14 strictly correlated electrons in a three-dimensional harmonic dot

In continuous three-dimensional space, 14 electrons have the angle-averaged density ρ of oscillator orbitals of unit length. By radial nodes and angular momentum, the occupations are 2 in (0, 0), 6 in (0, 1), 2 in (1, 0) and 4 in (0, 2). Pairs at distance d repel with w = 1/√(d² + 0.25). V is the least mean repulsion of any plan, a joint distribution of the 14 positions with density ρ.

Bounds on V are rounded outwards (lower ones down, upper ones up), and percentages come from the printed numbers unless stated otherwise.

A first bound uses only ∫r²ρ = 2·1.5 + 6·2.5 + 2·3.5 + 4·3.5 = 39. As Σ_{i<j} d² = 14Σ|r_i|² − |Σr_i|², the mean d² of the 91 pairs is at most (2/13)·39 = 6, and since w is falling and convex in d², V is at least 91 times w at that d²: V ≥ 36.4.

Upper bounds. The mean number N(r) within r is 1, 2, … at r = 0.696, 0.914, 1.08, 1.21, 1.34, 1.45, 1.56, 1.67, 1.78, 1.90, 2.03, 2.20, 2.43. Cut ρ into 2800 thin shells of equal weight, deal them into 200 equally likely configurations, optimize each one's angles and rotate it at random. Placing electrons at N(r) = t, 1 + t, 2 + t, … for 0 < t < 1 gives V ≤ 42.206, the zigzag t, 2 − t, 2 + t, 4 − t, 4 + t, … gives 42.165, and annealing the deal gives 42.154 (11 s).

Lower bounds. Suppose w ≥ g = u(r) + u(r′) + Σ_{l≤L} K_l(r, r′) P_l(cos θ) at all radii and mutual angles θ, where each kernel K_l is positive semidefinite. Summed over all pairs and self-pairs, its term is a sum of squared multipole moments, which average at least those of ρ (zero for l > 0). So V ≥ 13∫ρu + ½∬ρρK₀ − ½Σ∫ρK_l(r, r). A semidefinite program finds g in 20 radial splines, and interval arithmetic checks it everywhere, lowering it slightly where needed. Gaps to the best plan are relative to its repulsion:
L | unknowns | V ≥ | gap | time | g at r = r′ = 1.6
0 | 210 | 30.739 | 27% | 4 s | 0.309
1 | 420 | 39.712 | 5.8% | 7 s | 0.431 + 0.181 cos θ
2 | 630 | 41.417 | 1.7% | 11 s | 0.467 + 0.237 cos θ + 0.079 P₂
3 | 840 | 42.043 | 0.26% | 18 s | 0.489 + 0.276 cos θ + 0.125 P₂ + 0.043 P₃
4 | 1050 | 42.117 | 0.088% | 21 s | 0.498 + 0.292 cos θ + 0.148 P₂ + 0.060 P₃ + 0.015 P₄
6 | 1470 | no gain | 0.088% | 25 s | 0.498 + 0.293 cos θ + 0.148 P₂ + 0.060 P₃ + 0.015 P₄
Terms of g under 0.0005 in size are left out.

So 42.117 ≤ V ≤ 42.154. What follows is uncertified. In the best plan, multipole fluctuations account for 5% of the unrounded gap (l = 0), 4% (l = 1), 8% (l = 2), 6% (l = 3) and 14% (l = 4). The rest is any other l, w − g on the plan's pairs, and discretization.

The bound's derivative approximates the Kantorovich potential v = δV/δρ; a trap −v would balance the repulsion. The last three columns are averages over the best plan, for an electron at r and for the count within r:
r | N(r) | ρ | v − v(2.9) | outward force | distance to nearest neighbour | count's variance
0.39 | 0.20 | 0.78 | 4.18 | 0.90 | 1.2 | 0.2
0.57 | 0.59 | 0.68 | 3.99 | 1.2 | 1.2 | 0.3
0.92 | 2.03 | 0.52 | 3.47 | 1.8 | 1.3 | 0.3
1.1 | 3.15 | 0.46 | 3.14 | 1.9 | 1.3 | 2.9
1.3 | 4.69 | 0.39 | 2.74 | 2.0 | 1.4 | 1.5
1.5 | 6.45 | 0.32 | 2.33 | 2.1 | 1.4 | 0.7
1.6 | 7.38 | 0.29 | 2.13 | 2.0 | 1.4 | 1.3
1.8 | 9.18 | 0.21 | 1.73 | 1.9 | 1.5 | 3.8
2 | 10.78 | 0.14 | 1.36 | 1.8 | 1.6 | 1.0
2.2 | 12.03 | 0.087 | 1.01 | 1.7 | 1.7 | 0.4
2.6 | 13.44 | 0.024 | 0.393 | 1.4 | 2.0 | 0.7
2.9 | 13.83 | 0.0070 | 0 | 1.2 | 2.2 | 0.2

How closely the rounded series for g follow w at r = r′ = 1.6:
θ | w | L = 1 | L = 2 | L = 4 | L = 6
15° | 1.535 | 0.606 | 0.767 | 0.972 | 0.973
30° | 1.034 | 0.588 | 0.722 | 0.863 | 0.864
45° | 0.756 | 0.559 | 0.654 | 0.725 | 0.725
60° | 0.597 | 0.522 | 0.576 | 0.595 | 0.595
75° | 0.497 | 0.478 | 0.497 | 0.496 | 0.496
90° | 0.432 | 0.431 | 0.428 | 0.430 | 0.430
105° | 0.386 | 0.384 | 0.374 | 0.386 | 0.386
120° | 0.355 | 0.341 | 0.339 | 0.355 | 0.355
150° | 0.319 | 0.274 | 0.311 | 0.318 | 0.318
180° | 0.309 | 0.250 | 0.309 | 0.309 | 0.308

Each program's dual is a relaxed pair distribution. In any plan 14 + 2⟨Σ_{i<j} P_l(cos θ)⟩ is a mean square, but these distributions need to keep it nonnegative only for l ≤ L:
l | L = 1 | L = 2 | L = 4 | L = 6 | plan
1 | 0.3 | 0.03 | 0.03 | 0.03 | 0.02
2 | −73 | 1.5 | 0.9 | 0.9 | 1.4
3 | 33 | −64 | 2.7 | 2.8 | 1.1
4 | 73 | 81 | 1.6 | 1.5 | 1.0
5 | −8 | 4 | 7 | 8 | 4
6 | −29 | 51 | 55 | 55 | 51